Rydberg blockade on an 8-site fragment of the body-centred cubic lattice, at detuning Δ = 1

Among 8 atoms, the blockaded pairs are 1–4, 1–5, 2–4, 2–5, 3–5, 4–6, 4–7, 4–8, 5–7, 5–8. No such pair may be doubly excited. In units of half the Rabi frequency, H = −Σ σˣᵢ − Δk on the allowed configurations, where k counts excited atoms and Δ = 1. Bound the lowest energy E₀.

Bounds, including those on Hψ/ψ, ⟨k⟩ and the cliques' levels, are rounded outwards (lower ones down, upper ones up). Widths come from the printed bounds.

Keeping the blockade only inside the cliques {1}, {2}, {3,5}, {4,6}, {7}, {8} enlarges the space, which can only lower the energy. Each clique is then a superatom whose drive grows as √size, with lowest level −(1 + √(1 + 4×2))/2 = −2 and −(1 + √(1 + 4×1))/2 > −1.619, so E₀ ≥ −2×2 − 4×1.619 = −10.476.

Off-diagonal elements are ≤ 0, so E₀ ≥ min Hψ/ψ for any ψ > 0 (Barta). The N(k) configurations with k excitations leave at most F(k) atoms free to be excited. Take ψ = 1.32ᵏ. Then Hψ/ψ (last column) is lowest for an excited set that leaves the most free:
k | N | such a set | its free atoms | F | −k/1.32 − k − 1.32F ≥
0 | 1 | {} | {1…8} | 8 | −10.56
1 | 8 | {3} | {1,2,4,6,7,8} | 6 | −9.68
2 | 18 | {1,2} | {3,6,7,8} | 4 | −8.8
3 | 20 | {1,2,3} | {6,7,8} | 3 | −9.24
4 | 15 | {1,2,3,6} | {7,8} | 2 | −9.68
5 | 6 | {1,2,3,6,7} | {8} | 1 | −10.11
6 | 1 | {1,2,3,6,7,8} | {} | 0 | −10.55
So this ψ gives E₀ ≥ −10.56. From above, ψ = 1.7ᵏ weights the rows by N×2.89ᵏ ≈ 1, 23.1, 150, 483, 1046, 1210, 583. The unrounded weights give ⟨k⟩ ≥ 4.434, so E₀ ≤ −(1 + 2/1.7)⟨k⟩ ≤ −9.65.

Now let ψ be any function of k. Barta gives E₀ ≥ −9.73 if every ratio r(k) = ψ(k+1)/ψ(k) has F(k)r(k) ≤ 9.73 − k − k/r(k−1). Rounding each down:
  r(0) = 9.73/8 → 1.216
  r(1) = (9.73 − 1 − 1/1.216)/6 → 1.317
  r(2) = (9.73 − 2 − 2/1.317)/4 → 1.552
  r(3) = (9.73 − 3 − 3/1.552)/3 → 1.599
  r(4) = (9.73 − 4 − 4/1.599)/2 → 1.614
  r(5) = (9.73 − 5 − 5/1.614)/1 → 1.632
and finally 9.73 − 6 − 6/1.632 ≈ 0.054 ≥ 0. This is a tridiagonal eigenproblem with squared off-diagonals (k+1)F(k) = 8, 12, 12, 12, 10, 6. Rayleigh's upper bound replaces F(k) by its mean (k+1)N(k+1)/N(k), giving 8, 2²×18/8 ≈ 9.00, 3²×20/18 ≈ 10.0, 4²×15/20 ≈ 12.0, 5²×6/15 ≈ 10.0, 6²×1/6 ≈ 6.00.

Or each excited atom brings its own factor:
atoms | neighbours | factor | true occupation ≈
3, 6 | 3: {5} | 1.56 | 0.72
1, 2, 7, 8 | 1: {4,5} | 1.56 | 0.72
4, 5 | 4: {1,2,6,7,8} | 0.25 | <0.0001
Of the 69 configurations, none is worse than the first of these three:
  {4,5} excited, none free: −2 − 2/0.25 ≥ −10.000
  none excited, all free: −6×1.56 − 2×0.25 ≥ −9.860
  {1,2,3,6,7,8} excited, none free: −6 − 6/1.56 ≥ −9.847
So E₀ ≥ −10.000, against −10.56 with one factor.

Barta's and Rayleigh's bounds, each optimized separately, with parameters counted after symmetry and widths relative to the 3.70867 that driving provably gains below −6:
  ψ(k), from the two tridiagonal eigenvalues (6 parameters): [−9.7221, −9.6576], 1.7%
  a factor per excited atom (3 parameters): [−9.8530, −9.7086], 3.9%
  × a function of k (8 parameters): [−9.7104, −9.7086], 0.049%
  × a factor per free atom (10 parameters): [−9.70934, −9.70867], 0.018%
  × second-neighbour pair factors (12 parameters): [−9.70934, −9.70867], 0.018%
  eigenvector (all 69 configurations): [−9.70868, −9.70867]

Elsewhere ψ(k) gives [−1.80, −1.70] at Δ = −4, [−6.14, −5.82] at Δ = 0, [−14.49, −14.47] at Δ = 2 and [−120.30, −120.29] at Δ = 20. For large Δ the ends approach −6Δ − 6/Δ and −6Δ − 6.00/Δ.